A bulk donor with Rashba coupling, in a Zeeman field

In effective atomic units, H = ½p² + 1.5(σ_xp_y − σ_yp_x) − 0.2σ_z − 1/r, with Pauli matrices σ. Enclose E, the lowest level with J_z = L_z + σ_z/2 = 3/2 and odd parity in z, in the 3D continuum.

Bounds, including intermediate ones, are rounded outwards (lower ones down, upper ones up). Gaps and percentages come from the printed numbers.

Without the attraction, H₀ has the lowest band ½p² − √((1.5p_y)² + (1.5p_x)² + 0.2²). At its minimum the spin makes an angle with the field whose cosine is 4/45, and the energy is E₀ = −1.5²/2 − 0.2²/4.5 ≈ −1.13389.

Absorbing the coupling into a matrix gauge field costs at most (2.25 + 2.25)/2, so the diamagnetic inequality in z > 0 gives E ≥ −0.125 − 2.25 − 0.2 = −2.575. Giving 0.09p² to the attraction puts its lowest level in this sector, n = 3, at −(1/18)/0.18. Then the band of H₀ − 0.09p² starts at −1.5²/1.64 − 0.82·0.2²/4.5 ≥ −1.3793. Together, E ≥ −1.6880. From above, the trial function r² e^(−λr) with nℓ, m, spin = 3d, 1, ↑ has ⟨H⟩ = 0.5λ² − (1/3)λ − 0.2, and λ = 0.33 gives E ≤ −0.2555.

To prove E ≥ ε, show that H − ε has no negative eigenvalue. For a share t of the kinetic energy, write H − ε = [t(p² + λ²)/2 − 1/r] + W. The bracket is diagonal in the Sturmians, which are Coulomb functions with the common exponent λ and ⟨1/r⟩ = 1. Its entries are tλn − 1, with n = radial nodes + ℓ + 1, so only the first few are negative. If W ≥ 0, then W ≥ WP(PWP)⁻¹PW for any projector P (Aronszajn), and with P on a few Sturmians that leaves a finite matrix. For one function φ, with w = ⟨s, Wφ⟩ on each Sturmian s, the determinant changes sign, so that one negative eigenvalue is lifted, if ⟨φ, Wφ⟩ + Σw²/(tλn − 1) < 0. Sturmians left out of a table have w = 0.

Take t = 0.16, λ = 1.8 and ε = −1.61. Then the band of H₀ − 0.08p² starts at −1.5²/1.68 − 0.84·0.2²/4.5 ≥ −1.34676. That is at least ε + tλ²/2 = −1.3508, so W ≥ 0. For the single Sturmian φ with nℓ, m, spin = 3d, 1, ↑,
  Wφ = [4.536/r − 0.01 + 1.5(σ_xp_y − σ_yp_x) − 0.2σ_z]φ.
The table has each operator's element between s and φ at λ = 1. By scaling, w is their sum with the weights −0.01/1.8 ≈ −0.0055556, 1.5 and −0.2/1.8 ≈ −0.11111, plus 4.536 for s = φ.
s (nℓ, m, spin) | overlap | σ_xp_y − σ_yp_x | σ_z | w | tλn − 1 | w²/(tλn − 1)
3d, 1, ↑ | 3 | 0 | 3 | 4.186 | −0.136 | −128.8
4d, 1, ↑ | −√6/2 | 0 | −√6/2 | 0.1429 | 0.152 | 0.1343
4f, 2, ↓ | 0 | −√6 | 0 | −3.674 | 0.152 | 88.80
The last column and ⟨φ, Wφ⟩ = 4.186 add up to −36 < 0. That lifts the bracket's only negative entry, so E ≥ −1.61.

Now P takes all Sturmians with n ≤ N. The upper bound is Rayleigh–Ritz's in the same shells, with its own λ, and both are checked in interval arithmetic.
N | functions | λ | t | lower | upper | gap/binding | seconds, given λ
3 | 1 | 1.8 | 0.16 | −1.61 | −0.2 | 8.1 | 0.009
4 | 3 | 1.7 | 0.14 | −1.52 | −0.93 | 3.4 | 0.01
5 | 6 | 1.7 | 0.12 | −1.46 | −1.06 | 2.3 | 0.008
7 | 15 | 1.5 | 0.11 | −1.396 | −1.224 | 0.99 | 0.01
9 | 28 | 1.5 | 0.091 | −1.353 | −1.277 | 0.44 | 0.01
12 | 55 | 1.5 | 0.079 | −1.320 | −1.3008 | 0.11 | 0.01
16 | 105 | 1.5 | 0.074 | −1.3090 | −1.30670 | 0.013 | 0.02
22 | 210 | 1.5 | 0.074 | −1.307565 | −1.307505 | 3.5e-4 | 0.05
30 | 406 | 1.5 | 0.074 | −1.30753228 | −1.30753193 | 2.0e-6 | 0.2
37 | 630 | 1.5 | 0.074 | −1.3075321015 | −1.3075320982 | 1.9e-8 | 0.5
With E₀ = −2041/1800, the binding energy obeys 0.1736432093 ≤ E₀ − E ≤ 0.1736432127, and relative gaps use its lower end. The earlier lower bounds fall short of the best upper one by 730% (diamagnetic inequality), 219% (shared kinetic energy) and 174% (one-function projection).

Perturbation theory from −1/18 adds −0.2 at first order, and −4.5 (ℓ = 3) at second order. Its total, −4.76, is below the best lower bound by 1990% of the binding energy.

Keeping only the lowest angular momenta, at N = 22 and the same λ, with t searched afresh:
max ℓ | its weight in ψ at N = 37 (uncertified) | lower | upper
2 | 0.1594 | −1.61 | −0.2
3 | 0.1805 | −1.53 | −0.98
4 | 0.1868 | −1.48 | −1.09
5 | 0.1460 | −1.43 | −1.20
6 | 0.1158 | −1.396 | −1.239

The best Ritz function's moments (uncertified), with the first trial's in brackets, are ⟨1/r⟩ ≈ 0.300 (0.110), ⟨r⟩ ≈ 4.01 (10.6), ⟨σ_xp_y − σ_yp_x⟩ ≈ −1.52 (0) and ⟨σ_z⟩ ≈ 0.0966 (1.00).

Varying the Zeeman field:
Zeeman field | E₀ | binding at least | at most
0 | −1.125 | 0.17216 | 0.17217
0.1 | −2029/1800 | 0.17288 | 0.17289
0.2 | −2041/1800 | 0.17364 | 0.17365
0.4 | −2089/1800 | 0.17526 | 0.17527
0.8 | −2281/1800 | 0.17886 | 0.17887

The sector's lowest level of H + gσ_z is concave in g, and its slope is the mean ⟨σ_z⟩. So the chords between lower bounds at ±g and E ≤ −1.3075320982 enclose that mean.
g | lower at g | lower at −g | mean ≥ | ≤
0.06 | −1.3025407410 | −1.3141358606 | 0.083 | 0.111
0.006 | −1.3069604135 | −1.3081199135 | 0.0952 | 0.0980
0.0006 | −1.3074742071 | −1.3075901571 | 0.09648 | 0.09677